A local energy with a node for a quadratic-plus-quartic potential in three dimensions

(a) A particle in three dimensions has H = −∇² + V with V = r⁴ + r²/2 (ħ²/2m = 1). E₀ < E₁ < … are its levels with angular momentum ℓ = 3. Bound the excited level E₁.
(b) As in (a), with V = 4r⁴ + r²/2.
(c) As in (a), with V = 9r⁴ + r²/2.

Bounds are rounded outwards (lower ones down, upper ones up). Gaps and percentages come from the rounded numbers as printed.

(a) Writing ψ = r³Yf(r), with Y a spherical harmonic, makes f a radial function in 9 dimensions, with ∇²f = f″ + 8f′/r and weight r⁸.

Let ξ = P exp(−∫W dr) have one node. States that vanish at ξ's node form a subspace of codimension one, on which Barta's argument works on each side, so E₁ ≥ inf U with U = Hξ/ξ = V + div W − W² + (2WP′ − ∇²P)/P and div W = W′ + 8W/r. W is chosen to cancel the pole, and primes mean d/dr.

Take P = r² − 2 and W = 9r/4. Then
  2WP′ − ∇²P = 9r² − 18 = 9(r² − 2)
  V + div W − W² = r⁴ − 73r²/16 + 81/4
  U = r⁴ − 73r²/16 + 117/4
  U − 24 = r⁴ − 73r²/16 + 21/4 = (r² − 73/32)² + 47/1024 ≥ 0
so E₁ ≥ 24.

Upper bound. The eigenvalues of H on any two-dimensional subspace, its Ritz values, lie above E₀ and E₁ in turn. Take φ = r e^(−3r²/2) and the orthogonal χ = (r² − 11/6)φ. Matrix elements are taken as (g, Hh) = ∫(g′h′ + Vgh). Averaging over the normalized φ², ⟨rⁿ⁺²⟩/⟨rⁿ⟩ = (n + 11)/6, so ⟨1/r²⟩ = 2/3, ⟨r²⟩ = 11/6, ⟨r⁴⟩ = 143/36, ⟨r⁶⟩ = 715/72 and ⟨r⁸⟩ = 12155/432. Then
  (φ, Hφ) = ⟨r⁴ + 19r²/2 − 6 + 1/r²⟩ = 143/36 + 209/12 − 6 + 2/3 = 289/18
  (φ, Hχ) = ⟨r⁶ + 23r⁴/3 − 353r²/12 + 14 − 11/(6r²)⟩ = 715/72 + 3289/108 − 3883/72 + 14 − 11/9 = −83/108
  (χ, Hχ) = ⟨r⁸ + 35r⁶/6 − 1781r⁴/36 + 6115r²/72 − 187/6 + 121/(36r²)⟩ = 12155/432 + 25025/432 − 254683/1296 + 67265/432 − 187/6 + 121/54 = 5291/324
  ‖χ‖² = ⟨r⁴ − 11r²/3 + 121/36⟩ = 143/36 − 121/18 + 121/36 = 11/18
The Ritz values solve (E − 289/18)(E − 481/18) = 6889/7128, so E₀ ≤ 385/18 − √((16/3)² + 6889/7128) < 15.97 and E₁ ≤ 385/18 + √((16/3)² + 6889/7128) < 26.82.

So 24.00 ≤ E₁ ≤ 26.82, a gap of 26% of the spacing E₁ − E₀ (10.8). Numerically (uncertified) E₁ ≈ 26.699. On the same scale the lower bound misses it by 25%, and the upper by 1.1%.

(b) Take P = r² − 4/3 and W = 27r/8. Then
  2WP′ − ∇²P = 27r²/2 − 18 = (27/2)(r² − 4/3)
  V + div W − W² = 4r⁴ − 697r²/64 + 243/8
  U = 4r⁴ − 697r²/64 + 351/8
  U − 145/4 = 4r⁴ − 697r²/64 + 61/8 = 4(r² − 11/8)² + 7r²/64 + 1/16 ≥ 0
so E₁ ≥ 145/4 > 36.2.

Upper bound. Take φ = r e^(−9r²/4) and the orthogonal χ = (r² − 11/9)φ. Averaging over the normalized φ², ⟨rⁿ⁺²⟩/⟨rⁿ⟩ = (n + 11)/9, so ⟨1/r²⟩ = 1, ⟨r²⟩ = 11/9, ⟨r⁴⟩ = 143/81, ⟨r⁶⟩ = 715/243 and ⟨r⁸⟩ = 12155/2187. Then
  (φ, Hφ) = ⟨4r⁴ + 83r²/4 − 9 + 1/r²⟩ = 572/81 + 913/36 − 9 + 1 = 7913/324
  (φ, Hχ) = ⟨4r⁶ + 571r⁴/36 − 1561r²/36 + 14 − 11/(9r²)⟩ = 2860/243 + 81653/2916 − 17171/324 + 14 − 11/9 = −653/1458
  (χ, Hχ) = ⟨4r⁸ + 395r⁶/36 − 11623r⁴/162 + 27215r²/324 − 187/9 + 121/(81r²)⟩ = 48620/2187 + 282425/8748 − 1662089/13122 + 299365/2916 − 187/9 + 121/81 = 147367/13122
  ‖χ‖² = ⟨r⁴ − 22r²/9 + 121/81⟩ = 143/81 − 242/81 + 121/81 = 22/81
The Ritz values solve (E − 7913/324)(E − 13397/324) = 426409/577368, so E₀ ≤ 10655/324 − √((457/54)² + 426409/577368) < 24.4 and E₁ ≤ 10655/324 + √((457/54)² + 426409/577368) < 41.4.

So 36.2 ≤ E₁ ≤ 41.4, a gap of 31% of the spacing E₁ − E₀ (16.9). Numerically (uncertified) E₁ ≈ 41.21. On the same scale the lower bound misses it by 30%, and the upper by 1.1%.

(c) Take P = r² − 1 and W = 9r/2. Then
  2WP′ − ∇²P = 18r² − 18 = 18(r² − 1)
  V + div W − W² = 9r⁴ − 79r²/4 + 81/2
  U = 9r⁴ − 79r²/4 + 117/2
  U − 381/8 = 9r⁴ − 79r²/4 + 87/8 = 9(r² − 79/72)² + 23/576 ≥ 0
so E₁ ≥ 381/8 > 47.62.

Upper bound. Take φ = r e^(−3r²) and the orthogonal χ = (r² − 11/12)φ. Averaging over the normalized φ², ⟨rⁿ⁺²⟩/⟨rⁿ⟩ = (n + 11)/12, so ⟨1/r²⟩ = 4/3, ⟨r²⟩ = 11/12, ⟨r⁴⟩ = 143/144, ⟨r⁶⟩ = 715/576 and ⟨r⁸⟩ = 12155/6912. Then
  (φ, Hφ) = ⟨9r⁴ + 73r²/2 − 12 + 1/r²⟩ = 143/16 + 803/24 − 12 + 4/3 = 1523/48
  (φ, Hχ) = ⟨9r⁶ + 113r⁴/4 − 1379r²/24 + 14 − 11/(12r²)⟩ = 715/64 + 16159/576 − 15169/288 + 14 − 11/9 = −2/3
  (χ, Hχ) = ⟨9r⁸ + 20r⁶ − 4577r⁴/48 + 24097r²/288 − 187/12 + 121/(144r²)⟩ = 12155/768 + 3575/144 − 654511/6912 + 265067/3456 − 187/12 + 121/108 = 28325/3456
  ‖χ‖² = ⟨r⁴ − 11r²/6 + 121/144⟩ = 143/144 − 121/72 + 121/144 = 11/72
The Ritz values solve (E − 1523/48)(E − 2575/48) = 32/11, so E₀ ≤ 683/16 − √((263/24)² + 32/11) < 31.60 and E₁ ≤ 683/16 + √((263/24)² + 32/11) < 53.78.

So 47.62 ≤ E₁ ≤ 53.78, a gap of 28% of the spacing E₁ − E₀ (22.0). Numerically (uncertified) E₁ ≈ 53.579. On the same scale the lower bound misses it by 27%, and the upper by 0.91%.